Closed-walk bounds for the Γ-matrix Kitaev model on the bilayer kagome lattice, K = (3, 2)

Spins 3/2, each with five anticommuting Hermitian matrices Γ that square to 1, sit on the infinite bilayer kagome lattice. Its 2D cell has six sites (A1 to A6), and A2(0,1) is A2 shifted by (0,1) cells. Each cell's 15 bonds form two symmetry classes:
class 1, K₁ = 3: A1–A2, A1–A2(0,1), A1–A3, A1–A3(−1,1), A2–A3, A2–A3(−1,0), A4–A5, A4–A5(−1,1), A4–A6, A4–A6(0,1), A5–A6, A5–A6(1,0) (in a layer, making separate nets)
class 2, K₂ = 2: A1–A4, A2–A6, A3–A5 (rungs, making dimers)
A site uses a different Γ for each of its bonds in H = Σ K ΓᵢΓⱼ. Bound the ground-state energy per site, e, without assuming a flux sector.

Bounds are rounded outwards (lower ones down, upper ones up), and any percentage after “over” down. Gaps come from the printed bounds.

Kitaev's mapping turns H into free Majorana fermions with conserved bond signs uᵢⱼ = −uⱼᵢ = ±1. For the best signs, e = −⟨|ε|⟩/2, averaged over the eigenvalues ε of Mᵢⱼ = iKuᵢⱼ. Row sums show |ε| ≤ 14. The moments μₙ = ⟨εⁿ⟩ count closed walks, and odd loops cancel against their reverses. Let w₁, w₂, w₃, w₄, w₅ be the mean product of iu around these loops, from −1 (π flux) to 1:
w₁: A1–A2–A6–A4, six squares a cell
w₂: A1–A2–A6–A4–A6(0,1)–A2(0,1), six hexagons a cell
w₃: A1–A3–A5–A4–A6(0,1)–A2(0,1), six hexagons a cell
w₄: A1–A2–A6–A4–A5–A3, six hexagons a cell
w₅: A1–A3–A2(1,0)–A1(1,0)–A3(0,1)–A2(0,1), two hexagons a cell
With ΣK² = 40 at A1,
  μ₂ = 40
  μ₄ = 2860 + 288w₁
  μ₆ = 241444 + 57888w₁ + 3888w₂ + 3888w₃ + 3888w₄ + 2916w₅
  μ₈ = 22132300 + 8793792w₁ + 1036800w₂ + 1036800w₃ + 943488w₄ + 723168w₅ + 1504656v
where −1 ≤ v ≤ 1 averages the 156 further loops a cell that 8 steps can trace.

Cauchy–Schwarz gives e ≥ −√μ₂/2 ≥ −3.1623. An even polynomial that touches t = |ε| from above at 4 and 9 uses more:
  265680 + 26365t² − 230t⁴ + t⁶ − 158184t = (t − 4)²(t − 9)²(205 + 26t + t²) ≥ 0.
Averaging gives 158184⟨|ε|⟩ ≤ 903924 − 8352w₁ + 3888w₂ + 3888w₃ + 3888w₄ + 2916w₅, which is at most 926856, at w₁ = −1, w₂ = 1, w₃ = 1, w₄ = 1 and w₅ = 1. So e ≥ −12873/4394 > −2.9297.

For a trial sector, take u = 1 along each bond as listed, but −1 on A2–A3(−1,0), A5–A6(1,0), A1–A4, A1(0,1)–A3(−1,2), A4(0,1)–A5(−1,2) and A1(0,1)–A4(0,1), repeated by (1,0) and (1,−2). Then w₁ = −1, w₂ = 1, w₃ = 1, w₄ = 1 and w₅ = 1, and this sector has μ₄ = 2572 and μ₆ = 198136. Hölder's inequality gives e ≤ −√(μ₂³/μ₄)/2 ≤ −2.4941, and polynomials under |ε| of degree 8 and 60 give −2.8588 and −2.9163. An uncertified band sum is −2.9163.

Any even polynomial above |ε| on [0, 14] bounds e from below once every loop is given its worst flux. A linear program picks one of each degree, and Sturm's theorem checks it. The last two columns describe the uncertified optimum, and like the gap they use the loop relations.
degree | loop types | e ≥ | with loop relations | relative gap to −2.9163 | touches at t | w₁, w₂, w₃, w₄
2 | 0 | −3.1623 | −3.1623 | 8.4% | 6.3 | –
4 | 1 | −3.0629 | −3.0629 | 5.0% | 5.8, 14.0 | −1
6 | 5 | −2.9296 | −2.9296 | 0.46% | 4.1, 9.0 | −1, 1, 1, 1
8 | 20 | −2.9296 | −2.9271 | 0.37% | 4.0, 9.0, 14.0 | −1, 1, 1, 1
10 | 110 | −2.9296 | −2.9190 | 0.093% | 3.8, 6.9, 9.3 | −0.98, 1, 1, 1
The 1757 loop relations at degree 10 are among the linear inequalities that follow when two loops' signs fix that of a third.

The best lower bound is the table's entry for degree 10 with loop relations, from a separate polynomial that isn't printed. So −2.9190 ≤ e ≤ −2.9163. At degree 10 with the loop relations, w₁ ≥ −0.91 would force e ≥ −2.9160, so over 95% of those squares have π flux; and w₂ ≤ 0.91 would force e ≥ −2.9161, so over 95% of those hexagons have zero flux; and w₃ ≤ 0.91 would force e ≥ −2.9161, so over 95% of those hexagons have zero flux. Only w₁, w₂ and w₃ were tested in this way.